Eleven impenetrable particles of unequal masses

Point particles of masses 2, 6, 3, 4, 6, 2, 6, 3, 3, 2 and 4 keep that order in a hard box of length 1. H = −Σ(1/mᵢ)∂ᵢ², and ψ vanishes at every contact, so this is a billiard in an 11-simplex. Bound its ground energy E, in units of π².

Bounds are rounded outwards (lower ones down, upper ones up). Percentages come from the printed bounds.

Equal masses m are free fermions with E = 506/m, and adding mass lowers E, so 253/3 ≤ E ≤ 253.

Let s₀, …, s₁₁ be the gaps. Their product φ is positive, and its local energy Hφ/φ, whose minimum is a lower bound (Barta), is 1/(s₀s₁) + 1/(3s₁s₂) + 2/(3s₂s₃) + 1/(2s₃s₄) + 1/(3s₄s₅) + 1/(s₅s₆) + 1/(3s₆s₇) + 2/(3s₇s₈) + 2/(3s₈s₉) + 1/(s₉s₁₀) + 1/(2s₁₀s₁₁). Apply AM–GM with the weights (8, 3, 6, 5, 3, 7, 3, 5, 4, 6, 5)/55. The resulting monomial is least at s = (8, 11, 9, 11, 8, 10, 10, 8, 9, 10, 11, 5)/110, so π²E ≥ 8×55³/(5⁵·8²⁴·9¹⁸·10³⁰·11³³·12¹⁰·14⁷·15⁵·16⁸·18¹⁵·20¹⁰)^(1/55), or E ≥ 96.96.

Dropping the kinetic energy of every (k + 1)-th particle turns it into a wall that may stand anywhere. A block between walls costs e/length², and by Hölder the blocks together cost at least (Σ∛e)³. Unequal blocks are triangles and tetrahedra, certified by finite elements. Their e and all cube roots are rounded down.

k | frozen particles | blocks' masses and e | cost
1 | 1, 3, 5, 7, 9, 11 | (6) 1/6; (4) 1/4; (2) 1/2; (3) 1/3; (2) 1/2 | (0.550 + 0.629 + 0.793 + 0.693 + 0.793)³ ≥ 41.34
1 | 2, 4, 6, 8, 10 | (2) 1/2; (3) 1/3; (6) 1/6; (6) 1/6; (3) 1/3; (4) 1/4 | (0.793 + 0.693 + 0.550 + 0.550 + 0.693 + 0.629)³ ≥ 59.68
2 | 1, 4, 7, 10 | (6, 3) 1.214; (6, 2) 1.555; (3, 3) 5/3; (4) 1/4 | (1.066 + 1.158 + 1.185 + 0.629)³ ≥ 65.84
2 | 2, 5, 8, 11 | (2) 1/2; (3, 4) 1.450; (2, 6) 1.555; (3, 2) 2.062 | (0.793 + 1.131 + 1.158 + 1.272)³ ≥ 82.54
2 | 3, 6, 9 | (2, 6) 1.555; (4, 6) 1.031; (6, 3) 1.214; (2, 4) 1.821 | (1.158 + 1.010 + 1.066 + 1.221)³ ≥ 88.41
3 | 1, 5, 9 | (6, 3, 4) 3.381; (2, 6, 3) 4.622; (2, 4) 1.821 | (1.500 + 1.665 + 1.221)³ ≥ 84.37
3 | 2, 6, 10 | (2) 1/2; (3, 4, 6) 3.419; (6, 3, 3) 3.752; (4) 1/4 | (0.793 + 1.506 + 1.553 + 0.629)³ ≥ 89.97
3 | 3, 7, 11 | (2, 6) 1.555; (4, 6, 2) 4.173; (3, 3, 2) 5.427 | (1.158 + 1.609 + 1.757)³ ≥ 92.59
3 | 4, 8 | (2, 6, 3) 4.622; (6, 2, 6) 3.514; (3, 2, 4) 4.873 | (1.665 + 1.520 + 1.695)³ ≥ 116.2

Each particle moves in k of its k + 1 rows, so E ≥ 41.34 + 59.68 ≥ 101.0, E ≥ (65.84 + 82.54 + 88.41)/2 ≥ 118.3 and E ≥ (84.37 + 89.97 + 92.59 + 116.2)/3 ≥ 127.7. From above, try Πsᵃ, with a power a for each gap.

gap | adjacent Σ1/m | a | Σ(1/m)/(2a − 1) | mean s
s₀ | 1/2 | 5/4 | 1/3 | 3.5/45 = 0.078
s₁ | 1/2 + 1/6 = 2/3 | 3/2 | 1/3 | 4/45 = 0.089
s₂ | 1/6 + 1/3 = 1/2 | 5/4 | 1/3 | 3.5/45 = 0.078
s₃ | 1/3 + 1/4 = 7/12 | 3/2 | 7/24 | 4/45 = 0.089
s₄ | 1/4 + 1/6 = 5/12 | 5/4 | 5/18 | 3.5/45 = 0.078
s₅ | 1/6 + 1/2 = 2/3 | 3/2 | 1/3 | 4/45 = 0.089
s₆ | 1/2 + 1/6 = 2/3 | 3/2 | 1/3 | 4/45 = 0.089
s₇ | 1/6 + 1/3 = 1/2 | 5/4 | 1/3 | 3.5/45 = 0.078
s₈ | 1/3 + 1/3 = 2/3 | 3/2 | 1/3 | 4/45 = 0.089
s₉ | 1/3 + 1/2 = 5/6 | 3/2 | 5/12 | 4/45 = 0.089
s₁₀ | 1/2 + 1/4 = 3/4 | 3/2 | 3/8 | 4/45 = 0.089
s₁₁ | 1/4 | 1 | 1/4 | 3/45 = 0.067

With Σ(2a + 1) = 45 and the fourth column's sum, Dirichlet's integral gives π²E ≤ 44×43×(71/18)/4. A polynomial factor improves on it:

degree | terms | E ≤ | excess over 127.7 | time
0 | 1 | 189.1 | 48% | 8 ms
1 | 12 | 188.3 | 47% | 9 ms
2 | 78 | 172.5 | 35% | 20 ms
3 | 364 | 169.1 | 32% | 0.3 s

So 127.7 ≤ E ≤ 169.1, where the lower bound is that of k = 3. The last trial state has the mean gaps (0.078, 0.087, 0.079, 0.084, 0.075, 0.088, 0.088, 0.080, 0.089, 0.095, 0.092, 0.065).